Temple's bound with a proved gap for isobenzofuran in the Hubbard model

The molecule is C₈H₆O, with the SMILES c1ccc2cocc2c1. Its nine heavy atoms, numbered in that order, have one π orbital each, and the 10 bonds are 1–2–…–9, 1–9 and 4–8. The Hamiltonian is H = −t Σ hᵢⱼ + Σ εᵢnᵢ + U Σ nᵢ↑nᵢ↓, where hᵢⱼ = Σσ (c†ᵢσ cⱼσ + h.c.) hops along a bond. Here t = 1 and U = 0.75, so energies are in units of t. The site energy εᵢ is −2.375 on oxygen 6, and 0 elsewhere.

With 10 π electrons and total spin 0, this finite lattice model has 5,292 multiplets, with energies E₀ ≤ E₁ ≤ …. We bound E₀ from both sides, using only products of the Hamiltonian with vectors.

Bounds are rounded outwards: lower ones (including Temple's ρ) down, and upper ones (the mean energies) up. Differences and percentages come from the printed numbers.

Temple's inequality says that a state with mean energy m and variance σ² gives E₀ ≥ m − σ²/(ρ − m), provided that m < ρ ≤ E₁. It follows from ⟨(H − E₀)(H − ρ)⟩ ≥ 0. A Ritz value for E₁ is an upper bound, so it can't serve as ρ. But the repulsion is positive, so no level Eⱼ falls as U grows, with the site energies held fixed, and at U = 0 all are known. The Hückel levels are −3.1486, −2.0441, −1.1935, −1.1600, −0.2950, 0.6369, 1.2950, 1.3408 and 2.1935. Listing their occupations from the lowest up, the free singlets begin:

level | occupations | energy
E₀ | 22222 | −15.6824
E₁ | 222211 | −14.7505
E₂ | 2222101 | −14.0924
E₃ | 22221001 | −14.0466
E₄ | 222121 | −13.8855
E₅ | 221221 | −13.8520
E₆ | 222202 | −13.8186
E₇ | 2221201 | −13.2274
E₈–E₉ | 222210001, 2212201 | −13.1939
E₁₀ | 22212001 | −13.1816
E₁₁ | 2222011 | −13.1605
E₁₂ | 22122001 | −13.1481
E₁₃ | 22220101 | −13.1147
E₁₄ | 212221 | −13.0014
E₁₅ | 222112 | −12.9536
E₁₆ | 221212 | −12.9201
E₁₇ | 2222002 | −12.5024

The free E₁ gives ρ = −14.751, but at U = 0.75 the best trial state has m = −13.601796, which is above it. So start from E₁₇ ≥ −12.503 and raise U in steps, with the start and the steps planned from the numerical low spectrum up to the final U. Eⱼ ≥ x means that at most j levels lie below x, so finding i of them in a window under x leaves at most j − i below the window, there and at all larger U. Residuals verify each value to 10⁻⁴ (0.07 s in all, without the planning).

U | known | eigenvalues found below that | conclusion
0.1 | E₁₇ ≥ −12.503 | −12.6157, −12.6578, −12.7075, −12.8045, −12.8448, −12.8592, −12.8813, −12.9004, −12.9070, −12.9237 | E₇ ≥ −12.924
0.3 | E₇ ≥ −12.924 | −12.9367, −12.9448, −13.0198, −13.1480, −13.2180 | E₂ ≥ −13.219
0.5 | E₂ ≥ −13.219 | −13.2503 | E₁ ≥ −13.251

So ρ = −13.251 is valid at U = 0.75, whereas such a chain from E₄ or E₇ is estimated to end near −13.99 or −13.69. The trial states are Lanczos vectors grown from the free ground singlet, which has Σ⟨nᵢ↑nᵢ↓⟩ = 2×0.2651 + 2×0.2535 + 2×0.2849 + 2×0.2654 + 0.7487 = 2.8865, and so m ≈ −15.6824 + 0.75×2.8865. The tridiagonal matrix begins with −13.52, −8.06, −7.05, −4.49, −4.09 on its diagonal and 0.64, 1.86, 3.09, 4.11 beside it. Lehmann's bound is Temple's for the vector of the same Krylov space that makes it highest. Widths are shares of the 0.0848 that m gains in all.

Lanczos steps | m ≥ E₀ | σ² | ρ − m | Temple | width | Lehmann | width
0 | −13.517 | 0.411 | 0.266 | −15.07 | 1831% | −15.07 | 1831%
1 | −13.591 | 0.0460 | 0.340 | −13.73 | 164% | −13.72 | 152%
2 | −13.59936 | 0.01242 | 0.34836 | −13.636 | 43% | −13.627 | 33%
3 | −13.6010 | 0.00372 | 0.3500 | −13.612 | 13% | −13.6086 | 9.0%
4 | −13.6015 | 0.00148 | 0.3505 | −13.6058 | 5.1% | −13.6042 | 3.2%
6 | −13.601767 | 0.000210 | 0.350767 | −13.60237 | 0.71% | −13.60214 | 0.44%
8 | −13.601793 | 0.000024 | 0.350793 | −13.601862 | 0.081% | −13.601837 | 0.052%
10 | −13.601796 | 0.0000015 | 0.350796 | −13.601801 | 0.0059% | −13.601800 | 0.0047%

Taking E₀ ≈ −13.601796, after one step the upper bound is off by 0.011 and Temple's by 0.13. The inequality allows the admixed states to sit at ρ, 0.351 above E₀, while their typical excitation energy σ²/(m − E₀) is 0.0460/0.011 ≈ 4.2. The numerical E₁ ≈ −12.529 in place of ρ would narrow Temple's last bracket by a factor of 3.06. Temple's last bound is −13.601801, and Lehmann's best gives −13.601800 ≤ E₀ ≤ −13.601796. This singlet is nondegenerate, with the next at least 0.350796 higher.